The transverse-field Ising model on an 11-site fragment of the triangular lattice, at Γ = 1.5

With Pauli matrices on 11 sites, H = C − Γ Σ Xᵢ and C = Σ J ZᵢZⱼ over 20 bonds:
J = 1 on 1–2, 1–5, 2–3, 2–5, 2–6, 3–4, 3–6, 3–7, 4–7, 5–6, 5–8, 5–9, 6–7, 6–9, 6–10, 7–10, 7–11, 8–9, 9–10, 10–11
Bound the lowest energy E₀.

Bounds are rounded outwards (lower ones down, upper ones up), and the values g(b) are rounded down before they are summed. Errors come from the printed bounds.

C is least, −8, in 50 configurations, such as {2,3,5,7,9,10} down, which frustrates 2–3, 2–5, 3–7, 5–9, 7–10, 9–10. So −8 − 11×1.5 = −24.5 ≤ E₀ ≤ −16.5, the energy with every X = 1. Give each site half of its bonds' energy, of size at most ½Σ|J|. Xᵢ anticommutes with that, so E₀ ≥ −4×√(1.5² + 1²) − 4×√(1.5² + 2²) − 2×√(1.5² + 2.5²) − √(1.5² + 3²) ≥ −26.397. That ignores frustration. Sharing out only 0.3C, and bounding the rest by C's minimum, E₀ ≥ −0.7×8 − 4×√(1.5² + 0.3²) − 4×√(1.5² + 0.6²) − 2×√(1.5² + 0.75²) − √(1.5² + 0.9²) ≥ −23.285.

No off-diagonal element is positive, so E₀ ≥ min Hψ/ψ over configurations, for any ψ > 0 (Barta). Take ψ = r^(C/2) with r = 0.792. If flipping site i raises C by 2bᵢ, then Hψ/ψ = Σ g(bᵢ) with g(b) = −b/2 − 1.5×0.792ᵇ, which is at least −3.371 at b = 6, −2.968 at 5, −2.591 at 4, −2.246 at 3, −1.941 at 2, −1.688 at 1, −1.5 at 0, −1.394 at −1, −1.392 at −2, −1.52 at −3, −1.813 at −4, −2.314 at −5, −3.078 at −6. The worst configuration at each value of C:
C | configurations | down spins of the worst | Hψ/ψ
−8 | 50 | {2,3,5,7,9,10} | g(6) + 4g(2) + 2g(1) + 4g(0) ≥ −20.511
−6 | 196 | {2,7,9} | g(5) + 2g(4) + 7g(0) + g(−1) ≥ −20.044
−4 | 328 | {1,4,6,8} | g(6) + 3g(2) + g(1) + 3g(0) + g(−1) + 2g(−2) ≥ −19.56
−2 | 336 | {2,7,8} | g(5) + g(4) + g(2) + 4g(0) + g(−1) + 3g(−2) ≥ −19.07
0 | 380 | {1,6,8} | g(6) + 2g(2) + g(1) + 2g(0) + 4g(−2) + g(−3) ≥ −19.029
2 | 312 | {3,5} | g(5) + g(4) + 4g(0) + 3g(−2) + g(−3) + g(−4) ≥ −19.068
4 | 154 | {2,3,5,6,7,9,10} | 4g(2) + 2g(−1) + 4g(−2) + g(−6) ≥ −19.198
6 | 144 | {2,5} | g(3) + 2g(2) + g(0) + 5g(−2) + g(−4) + g(−5) ≥ −18.715
8 | 74 | {1,4,8} | 3g(2) + g(−1) + 4g(−2) + g(−3) + g(−4) + g(−6) ≥ −19.196
10 | 36 | {5} | g(5) + 2g(0) + 4g(−2) + 3g(−4) + g(−5) ≥ −19.289
12 | 28 | {1,8} | 2g(2) + g(−1) + 4g(−2) + 2g(−4) + g(−5) + g(−6) ≥ −19.862
16 | 8 | {1} | g(2) + 4g(−2) + g(−3) + 3g(−4) + g(−5) + g(−6) ≥ −19.86
20 | 2 | {} | 4g(−2) + 4g(−4) + 2g(−5) + g(−6) ≥ −20.526
So Barta's bound is E₀ ≥ −20.526.

The eigenvector certifies −18.87406 ≤ E₀ ≤ −18.87405. It has mean X ≈ 0.89, and weight ≈ 0.17 on the 50 minima of C. Optimized Barta and Rayleigh bounds, with sizes counted after symmetry, and errors from that upper end relative to the 2.37405 that it gains below −16.5:
  log ψ ∝ C (1 parameter): −20.511 (69%) and −18.810 (2.7%)
  a weight per bond (6 parameters): −20.148 (54%) and −18.820 (2.3%)
  + ZᵢZⱼ at distance 2 (14 parameters): −19.226 (15%) and −18.8686 (0.23%)
  + all ZᵢZⱼ (18 parameters): −19.161 (12%) and −18.8718 (0.095%)
  + any function of each bᵢ (27 parameters): −18.966 (3.9%) and −18.87364 (0.017%)
Minimizing ⟨H⟩ subject only to ⟨O†O⟩ ≥ 0 needs no enumeration. It gives −19.097 (9.4%; 58 moments) with O spanned by 1 and single Paulis, −19.097 (9.4%; 138 moments) with bond ZZ too and −18.8820 (0.33%; 948 moments, 0.9 s) with all bond strings.

The two simple lower bounds at other fields, each retuned, with wC shared out among the sites and the rest bounded by C's minimum:
Γ | w | anticommutation ≥ | r | Barta ≥ | E₀ ≤
0.25 | 0.05 | −10.55 | 0.564 | −9.61 | −9.02
1 | 0.2 | −18.19 | 0.74 | −15.84 | −14.18
3 | 0.65 | −38.56 | 0.8706 | −35.63 | −34.36
10 | 1 | −112.05 | 0.9537 | −110.99 | −110.46